Closed-walk bounds for the Γ-matrix Kitaev model on the ruby lattice with the short diagonals of its hexagons, K = (3, 2, 1)

Eight-level systems, each with seven anticommuting Hermitian matrices Γ that square to 1, sit on the infinite ruby lattice with the short diagonals of its hexagons. Its 2D cell has six sites (A1 to A6), and A2(1,0) is A2 shifted by (1,0) cells. Each cell's 18 bonds form three symmetry classes:
class 1, K₁ = 3: A1–A2(1,0), A1–A4(1,−1), A2–A4(0,−1), A3–A5(0,−1), A3–A6(1,−1), A5–A6(1,0) (making triangles)
class 2, K₂ = 2: A1–A3, A1–A5, A2–A3, A2–A6, A4–A5, A4–A6 (making hexagons)
class 3, K₃ = 1: A1–A2, A1–A4, A2–A4, A3–A5, A3–A6, A5–A6 (short diagonals, making triangles)
A site uses a different Γ for each of its bonds in H = Σ K ΓᵢΓⱼ. Bound the ground-state energy per site, e, without assuming a flux sector.

Bounds are rounded outwards (lower ones down, upper ones up), and any percentage after “over” down. Gaps come from the printed bounds.

Kitaev's mapping turns H into free Majorana fermions with conserved bond signs uᵢⱼ = −uⱼᵢ = ±1. For the best signs, e = −⟨|ε|⟩/2, averaged over the eigenvalues ε of Mᵢⱼ = iKuᵢⱼ. Row sums show |ε| ≤ 12. The moments μₙ = ⟨εⁿ⟩ count closed walks, and odd loops cancel against their reverses. Let w₁, w₂, w₃, w₄ be the mean product of iu around these loops, from −1 (π flux) to 1:
w₁: A1–A5–A6(1,0)–A2(1,0), three squares a cell
w₂: A1–A3–A2–A4, six squares a cell
w₃: A1–A3–A5–A4, six squares a cell
w₄: A1–A3–A6–A4, three squares a cell
With ΣK² = 28 at A1,
  μ₂ = 28
  μ₄ = 1372 + 144w₁ + 32w₂ + 32w₃ + 16w₄
  μ₆ = 78452 + 18576w₁ + 4848w₂ + 4704w₃ + 2448w₄ + 11948v
where −1 ≤ v ≤ 1 averages the 93 further loops a cell that 6 steps can trace.

Cauchy–Schwarz gives e ≥ −√μ₂/2 ≥ −2.6458. An even polynomial that touches t = |ε| from above at 4 and 8 uses more:
  180224 + 19200t² − 192t⁴ + t⁶ − 110592t = (t − 4)²(t − 8)²(176 + 24t + t²) ≥ 0.
Averaging gives 110592⟨|ε|⟩ ≤ 532852 − 9072w₁ − 1296w₂ − 1440w₃ − 624w₄ + 11948v, which is at most 557232, at w₁ = −1, w₂ = −1, w₃ = −1, w₄ = −1 and v = 1. So e ≥ −11609/4608 > −2.5194.

For a trial sector, take u = 1 along each bond as listed, but −1 on A1–A2(1,0), A4–A5, A4–A6, A2–A4, A3–A5 and A5–A6, repeated in every cell. Then w₁ = −1, w₂ = −1, w₃ = 1 and w₄ = −1, and this sector has μ₄ = 1212 and μ₆ = 64312. Hölder's inequality gives e ≤ −√(μ₂³/μ₄)/2 ≤ −2.1279, and polynomials under |ε| of degree 8 and 60 give −2.3623 and −2.4553. An uncertified band sum is −2.4553.

Any even polynomial above |ε| on [0, 12] bounds e from below once every loop is given its worst flux. A linear program picks one of each degree, and Sturm's theorem checks it. The last two columns describe the uncertified optimum, and like the gap they use the loop relations.
degree | loop types | e ≥ | with loop relations | relative gap to −2.4553 | touches at t | w₁, w₂, w₃, w₄
2 | 0 | −2.6458 | −2.6458 | 7.8% | 5.3 | –
4 | 4 | −2.5855 | −2.5799 | 5.1% | 5.0, 12.0 | −1, −1, −1, 1
6 | 18 | −2.5188 | −2.4810 | 1.0% | 3.7, 7.6 | −1, −1, 1, −1
8 | 119 | −2.5188 | −2.4750 | 0.80% | 3.5, 7.4, 12.0 | −1, −1, 1, −1
Loops of types 2 and 3 merge into one of type 4, whose sign is their product. That relation requires −w₂ − w₃ − w₄ ≤ 1. Without the relations, the optimum at degree 4 has w₂ = −1, w₃ = −1 and w₄ = −1, which makes the left side 3.

The best lower bound is the table's entry for degree 8 with loop relations, from a separate polynomial that isn't printed. So −2.4750 ≤ e ≤ −2.4553. At degree 8 with the loop relations, w₁ ≥ −0.49 would force e ≥ −2.4550, so over 74% of those squares have π flux; and w₂ ≥ 0.43 would force e ≥ −2.4551, so over 28% of those squares have π flux; and w₃ ≤ −0.77 would force e ≥ −2.4552, so over 11% of those squares have zero flux. The 0.0197 between the bounds is too wide for this energy argument to fix the sign of w₂ or w₃. Only w₁, w₂ and w₃ were tested in this way.